Consistent marginals for the spin-(1, ½) XXZ two-leg ladder with a field along x

Each cell n ∈ ℤ has spins aₙ and bₙ of lengths 1 and ½ (ħ = 1), and

H = Σₙ [aˣₙaˣₙ₊₁ + aʸₙaʸₙ₊₁ + bˣₙbˣₙ₊₁ + bʸₙbʸₙ₊₁ + 2 (aᶻₙaᶻₙ₊₁ + bᶻₙbᶻₙ₊₁) − (aˣₙbˣₙ + aʸₙbʸₙ) − 2 aᶻₙbᶻₙ − aˣₙ − bˣₙ].

Bound the ground-state energy per cell, e, by requiring a cluster's density matrix to look translation invariant.

Gaps and percentages come from the printed, rounded numbers, unless stated otherwise.

On the consecutive sites a₁, b₁, a₂, b₂, a₃ (written a₁…a₃), sharing each term equally among its copies gives

K = (1/2) (aˣ₁aˣ₂ + aʸ₁aʸ₂ + aˣ₂aˣ₃ + aʸ₂aʸ₃) + bˣ₁bˣ₂ + bʸ₁bʸ₂ + aᶻ₁aᶻ₂ + aᶻ₂aᶻ₃ + 2 bᶻ₁bᶻ₂ − (1/2) (aˣ₁bˣ₁ + aʸ₁bʸ₁ + aˣ₂bˣ₂ + aʸ₂bʸ₂ + bˣ₁ + bˣ₂) − aᶻ₁bᶻ₁ − aᶻ₂bᶻ₂ − (1/3) (aˣ₁ + aˣ₂ + aˣ₃),

whose translates add up to H. The lowest of the 108 levels of K is −3.9836. So e ≥ −3.984 (bounds are verified and rounded outwards). Averaged over translations, the true state has the same reduced density matrix (marginal) on a₁b₁a₂ and a₂b₂a₃, and minimizing ⟨K⟩ under that condition raises the bound to −3.881. To see what matters, each row below requires one more operator to have the same mean on all its copies in the cluster. Each was picked for its gain and simplicity, from up to 13 tried at that step. Any last rows that gained almost nothing are left out.

operator | copies' means in the previous optimal density matrix | e ≥ | part of the full gain so far | lost if only this row is dropped (from unrounded values)
aˣₙ | 0.32, −0.06, 0.38 | −3.937 | 46% | 82%
(aᶻₙ)² | 0.953, 0.914, 0.947 | −3.895 | 86% | 24%
aᶻₙbᶻₙ | 0.414, 0.401 | −3.893 | 88% | 7%
aᶻₙbˣₙaᶻₙ₊₁ | −0.091, −0.051 | −3.889 | 92% | 3%
aˣₙbˣₙ + aʸₙbʸₙ | 0.042, 0.034 | −3.887 | 94% | 2%

The multipliers of these conditions add terms that cancel between translates. Rounded, they give the certificate

K′ = 0.5 (aˣ₁aˣ₂ + aʸ₁aʸ₂) + 0.5 (aˣ₂aˣ₃ + aʸ₂aʸ₃) + bˣ₁bˣ₂ + bʸ₁bʸ₂ + aᶻ₁aᶻ₂ + aᶻ₂aᶻ₃ + 2 bᶻ₁bᶻ₂ − 0.1 (aˣ₁bˣ₁ + aʸ₁bʸ₁) − 0.9 (aˣ₂bˣ₂ + aʸ₂bʸ₂) + 0.4 aᶻ₁bᶻ₁ − 2.4 aᶻ₂bᶻ₂ − 0.1 aˣ₁ − 0.75 aˣ₂ − 0.15 aˣ₃ − 0.5 bˣ₁ − 0.5 bˣ₂ + 0.55 (aᶻ₁)² − 1.3 (aᶻ₂)² + 0.75 (aᶻ₃)² − 0.2 aᶻ₁bˣ₁aᶻ₂ + 0.2 aᶻ₂bˣ₂aᶻ₃.

The lowest of the 108 levels of K′ is −3.8925. So e ≥ −3.893. The last row's −3.887 uses the multipliers before rounding, and the full −3.881 uses all the conditions, in separate certificates.

Matrix-product states of bond dimension χ give e ≤ −3.754 (χ = 2), −3.793 (χ = 4) and −3.7950 (χ = 8 to 32). The best product state found has −3.6376, so the correlation energy is about 0.1574. The table's three lower bounds impose no condition, equal means for the terms of H, and equal marginals. The gap from the third to −3.7950 is given relative to the correlation energy.

best cluster tried of each length | states | no condition | terms of H | marginals | gap | time
a₁…b₂ | 36 | −4.177 | −4.177 | −4.177 | 243% | 0.4 s
a₁…a₃ | 108 | −3.984 | −3.913 | −3.881 | 55% | 0.2 s
a₁…b₃ | 216 | −3.934 | −3.832 | −3.8042 | 5.8% | 1 s

Hence −3.8042 ≤ e ≤ −3.7950. The lower bound comes from the marginals on a₁…b₃, by a separate certificate that is not printed. On a₁…b₃, operators outside H close 75% of the gap left at −3.832.

uncertified mean (a selection) | optimum on 5 spins | on 6 | trial state
aˣₙaˣₙ₊₁ + aʸₙaʸₙ₊₁ | −0.292 | −0.258 | −0.232
bˣₙbˣₙ₊₁ + bʸₙbʸₙ₊₁ | −0.221 | −0.076 | −0.067
aᶻₙaᶻₙ₊₁ | −0.909 | −0.920 | −0.928
bᶻₙbᶻₙ₊₁ | −0.238 | −0.229 | −0.231
aˣₙbˣₙ + aʸₙbʸₙ | 0.032 | 0.028 | 0.024
aᶻₙbᶻₙ | 0.413 | 0.448 | 0.455
aˣₙ | 0.143 | 0.144 | 0.141
bˣₙ | 0.073 | 0.105 | 0.103

The optimum has entropy 1.03 bits on a₁…a₃ but 1.60 on a₁b₁a₂, a drop that no translation-invariant state can have. On a₁…b₃ the drop is 0.28 bits.

With coefficient g on O = aˣₙ + bˣₙ, equal marginals within a₁…a₃ and freshly optimized trial states with χ ≤ 16 give:

g | e ≥ | e ≤ | product state | gap | ⟨O⟩ at the optimum | in the trial state
−0.25 | −3.788 | −3.681 | −3.509 | 62% | 0.041 | 0.060
−0.5 | −3.804 | −3.703 | −3.534 | 60% | 0.090 | 0.121
−1 | −3.881 | −3.7950 | −3.6376 | 55% | 0.215 | 0.244
−1.5 | −4.019 | −3.948 | −3.809 | 51% | 0.338 | 0.369
−2 | −4.213 | −4.164 | −4.049 | 43% | 0.440 | 0.497